Is there a bond in the 5gφ state of an electron and the charges 1.2 and 0.8?

An electron in ℝ³ has H = −½Δ − 1.2/r_A − 0.8/r_B in atomic units, with A and B fixed R apart. In ξ = (r_A+r_B)/R and η = (r_B−r_A)/R, the level that becomes 5g in the united atom, 5gφ, has axial angular momentum m = 3, no node in ξ and one node in η. With its energy E(R), does W = E + 0.96/R have a well, or dip under its limit at infinite R?

Bounds are rounded outwards (lower ones down, upper ones up), with the well's depth rounded down and distances after "good to" up. The percentage comes from the printed numbers.

4fφ and 5gφ never cross, so at large R they end at −9/200 (n = 4 on A) and −18/625 (n = 5 on A), 5gφ with parabolic numbers n₁ = 0, n₂ = 1. There W ≈ −0.02880 + 4/(25R) − 5/R² + 125/R³ (uncertified), which repels at long range through the charges 0.8 and 0.2 of the fragments.

With E = −2p²/R², 2r_Ar_B(H−E) is the sum of X = −∂(ξ²−1)∂ + 9/(ξ²−1) + p²(ξ²−1) − 2Rξ on ξ > 1 and Y = −∂(1−η²)∂ + 9/(1−η²) + p²(1−η²) − 0.4Rη on |η| < 1. X's lowest eigenvalue α and Y's second β grow with p and cancel at the level, so 5gφ lies above a trial energy exactly when α + β > 0 there. On Laguerre and Legendre series, X and Y are diagonal plus a sum of squares. Dropping the squares beyond a cut gives exact floors under α and β, and zeroing the coefficients beyond it gives ceilings.
An uncertified scan of the curve suggests three distances, and their energies the trial value W = −0.0273, where p² = 0.48R + 0.01365R²:
R = 30, p² ≈ 26.685: α ≥ −39.7 and β ≥ 40.0, so α + β ≥ 0.3.
R = 40, p² ≈ 41.040: α ≤ −51.68 and β ≤ 51.43, so α + β ≤ −0.25.
R = 50, p² ≈ 58.125: α ≥ −63.26 and β ≥ 63.48, so α + β ≥ 0.22.
So W is under −0.0273 at 40 but above it at 30 and 50, and has a minimum between. Shorter cuts at N Laguerre and L Legendre terms show how many that takes:
N | L | W(30) ≥ | W(40) ≤ | W(50) ≥ | well? | time
2 | 3 | −0.05584 | −0.02545 | −0.08564 | undecided | 8 ms
2 | 5 | −0.03072 | −0.02701 | −0.04064 | undecided | 8 ms
2 | 7 | −0.02741 | −0.02737 | −0.03140 | undecided | 9 ms
2 | 9 | −0.02736 | −0.02739 | −0.02768 | undecided | 9 ms
3 | 11 | −0.02686 | −0.02747 | −0.02719 | yes | 9 ms

Closer triples narrow it. W(38) is at least 1.4×10⁻⁵ under W(36) and 3.3×10⁻⁵ under W(40). W(37.4) is at least 4.6×10⁻⁷ under W(37.2) and 7.7×10⁻⁸ under W(37.6). So a minimum lies within 0.2 of 37.4, where W ≤ −0.027506.

Here are more enclosures along 5gφ. The kinetic energy T, and W's slope, which the virial theorem gives as −(W+T)/R from unrounded values, are uncertified.
R | E | W + 18/625 | T | slope
22 | [−0.06606, −0.06605] | [0.00637, 0.00639] | 0.0454 | −0.0010
30 | [−0.05886, −0.05885] | [0.00194, 0.00195] | 0.0335 | −0.00022
38 | [−0.05277, −0.05276] | [0.00129, 0.00131] | 0.0273 | 6.7×10⁻⁶
47 | [−0.04768, −0.04767] | [0.00154, 0.00156] | 0.0259 | 2.8×10⁻⁵
54.9 | [−0.04464, −0.04463] | [0.00164, 0.00166] | 0.0272 | −1×10⁻⁷
60 | [−0.04318, −0.04317] | [0.00162, 0.00163] | 0.0277 | −8.3×10⁻⁶
94 | [−0.03776, −0.03775] | [0.00125, 0.00127] | 0.0284 | −9.5×10⁻⁶

To cover the gaps between these points, note that the product RE falls as R grows, with slope −T. So a floor under E at R keeps W ≥ −0.0278 inwards as far as (RE + 0.96)/(−0.0278):
E(54.9) ≥ −0.04464 gives RW ≥ −1.490736, good to 53.7.
E(53.7) ≥ −0.04503 gives RW ≥ −1.458111, good to 52.5.
E(52.5) ≥ −0.04544 gives RW ≥ −1.4256, good to 51.3.
E(51.3) ≥ −0.04588 gives RW ≥ −1.393644, good to 50.2.
E(50.2) ≥ −0.04631 gives RW ≥ −1.364762, good to 49.1.
E(49.1) ≥ −0.04675 gives RW ≥ −1.335425, good to 48.1.
E(48.1) ≥ −0.04718 gives RW ≥ −1.309358, good to 47.1.
E(47.1) ≥ −0.04763 gives RW ≥ −1.283373, good to 46.17.
E(46.17) ≥ −0.04807 gives RW ≥ −1.2593919, good to 45.31.
E(45.31) ≥ −0.04849 gives RW ≥ −1.2370819, good to 44.5.
In all, 47 steps reach 0, the shortest 0.38 long at R = 37.3. W ≥ −0.02757 takes 113 steps (1.0 s). W ≥ −0.027515 takes 321 steps (3.0 s).

So the least W for R ≤ 54.9 is in [−0.027515, −0.027506], a gap of 2.5% of the depth 0.000360 that comes next. Leaving the well outwards costs at least 0.000360 hartree, as W(54.9) ≥ −0.027146. Its bottom is at least 0.0012 above −18/625, so this well is only metastable.